Bound states of a waveguide link with two leads

· · A · · ·
· B C D E F
· · G H I J
K L M N · ↓
· ↓ · · · ·

The lettered columns are 2, 1, 1, 1, 1 and 3 wide, and the rows, from the top, 1, 3, 3 and 3 high. Each arrow continues its row or column to infinity. With hard walls, bound the eigenvalues λₙ of −∇² below the continuum.

Bounds are rounded outwards (lower ones down, upper ones up). Gaps and binding energies come from the printed numbers.

The leads are 1 and 3 wide, so the continuum's edge is π²/9 = 1.096623. Hersch's method gives each shared border its own number p, and adds p∫ψ² over that border to the energy on one side and −p∫ψ² on the other, which changes nothing in total. Each piece then separates into intervals with these Robin coefficients at their ends (∞ at walls), and λ₁ is at least the lowest piece's level. The table gives each interval's two coefficients and its ground state, with rounded constants and coordinates measured within the piece, and adds up the exact levels, each rounded down.

piece | x ends: ground state | y ends: ground state | level ≥
A | (∞, ∞): sin(πx) | (−3.07, ∞): sinh(3.06(1−y)) | 9.869 − 9.342 = 0.527
B | (∞, −1.19): sinh(0.769x) | (∞, ∞): sin(πy/3) | −0.593 + 1.096 = 0.503
C | (1.19, −0.48): sin(0.335x + 0.27) | (0.31, 3.07): sin(0.614(3−y) + 0.20) | 0.112 + 0.376 = 0.488
D | (0.48, −0.2): cos(0.410x − 0.86) | (0.05, ∞): sin(0.554(3−y)) | 0.168 + 0.306 = 0.474
E | (0.2, 0.07): cos(0.510x − 0.37) | (−0.08, ∞): sin(0.467(3−y)) | 0.260 + 0.218 = 0.478
F | (−0.07, ∞): sin(0.475(3−x)) | (−0.04, ∞): sin(0.497(3−y)) | 0.225 + 0.246 = 0.471
G | (∞, −0.8): sin(0.759x) | (0.33, −0.31): sinh(0.306y + 1.6) | 0.576 − 0.094 = 0.482
H | (0.8, −0.23): cos(0.569x − 0.95) | (1.46, −0.05): sin(0.394y + 0.26) | 0.323 + 0.154 = 0.477
I | (0.23, −0.06): cos(0.384x − 0.54) | (∞, 0.08): sin(0.570y) | 0.147 + 0.324 = 0.471
J | (0.06, ∞): sin(0.559(3−x)) | (0.79, 0.04): sin(0.400y + 0.47) | 0.312 + 0.160 = 0.472
K | (∞, −0.86): sinh(0.790x) | (∞, ∞): sin(πy/3) | −0.625 + 1.096 = 0.471
L | (0.86, −0.7): sinh(0.648x + 0.98) | (3.07, ∞): sin(0.947(3−y)) | −0.421 + 0.897 = 0.476
M | (0.7, −0.07): cos(0.691x − 0.79) | (∞, −0.33): sin(0.0577y) | 0.477 + 0.003 = 0.480
N | (0.07, ∞): sin(1.61(1−x)) | (∞, −1.46): sinh(1.46y) | 2.605 − 2.131 = 0.474

The lead at L, with p = −3.07, has π² − 3.07² ≥ 0.444 and the lead at J, with p = −0.79, has π²/9 − 0.79² ≥ 0.472. So λ₁ ≥ 0.444.

Cutting off a lead 1.5 widths down with a Robin wall of coefficient κ leaves a tail that costs at least its threshold minus κ². So λₙ is at least the smaller of that and the cut region's n-th level, which finite elements bound by Lehmann–Goerisch. The same functions, with tails that decay at the rate κ, give upper bounds. Binding is the edge minus the upper bound.

n | widest lead's κ | lower | upper | binding/edge | gap/binding
1 | 0.7737 | 0.497743 | 0.497746 | 54.6% | 0.00050%
2 | 0.1846 | 1.06249 | 1.06251 | 3.11% | 0.059%

Neumann cuts at the arrows' tails (Robin ones in narrower leads) leave level 3 at or above 1.269, so exactly two levels lie below the edge. The maps give the trial probabilities in percent (uncertified), with the sign of ψ, or ± where both signs matter.

n = 1, with 1% in the leads:
 ·  · <1  ·  ·  ·
 · <1  3  9 13 21
 ·  ·  2  9 15 27
<1 <1 <1 <1  ·  ·

n = 2, with 34% in the leads:
  ·   ·  <1   ·   ·   ·
  ·  −1  −7 −11  −8  ±3
  ·   ·  −1  ±1  ±2 +32
 <1  <1  <1  <1   ·   ·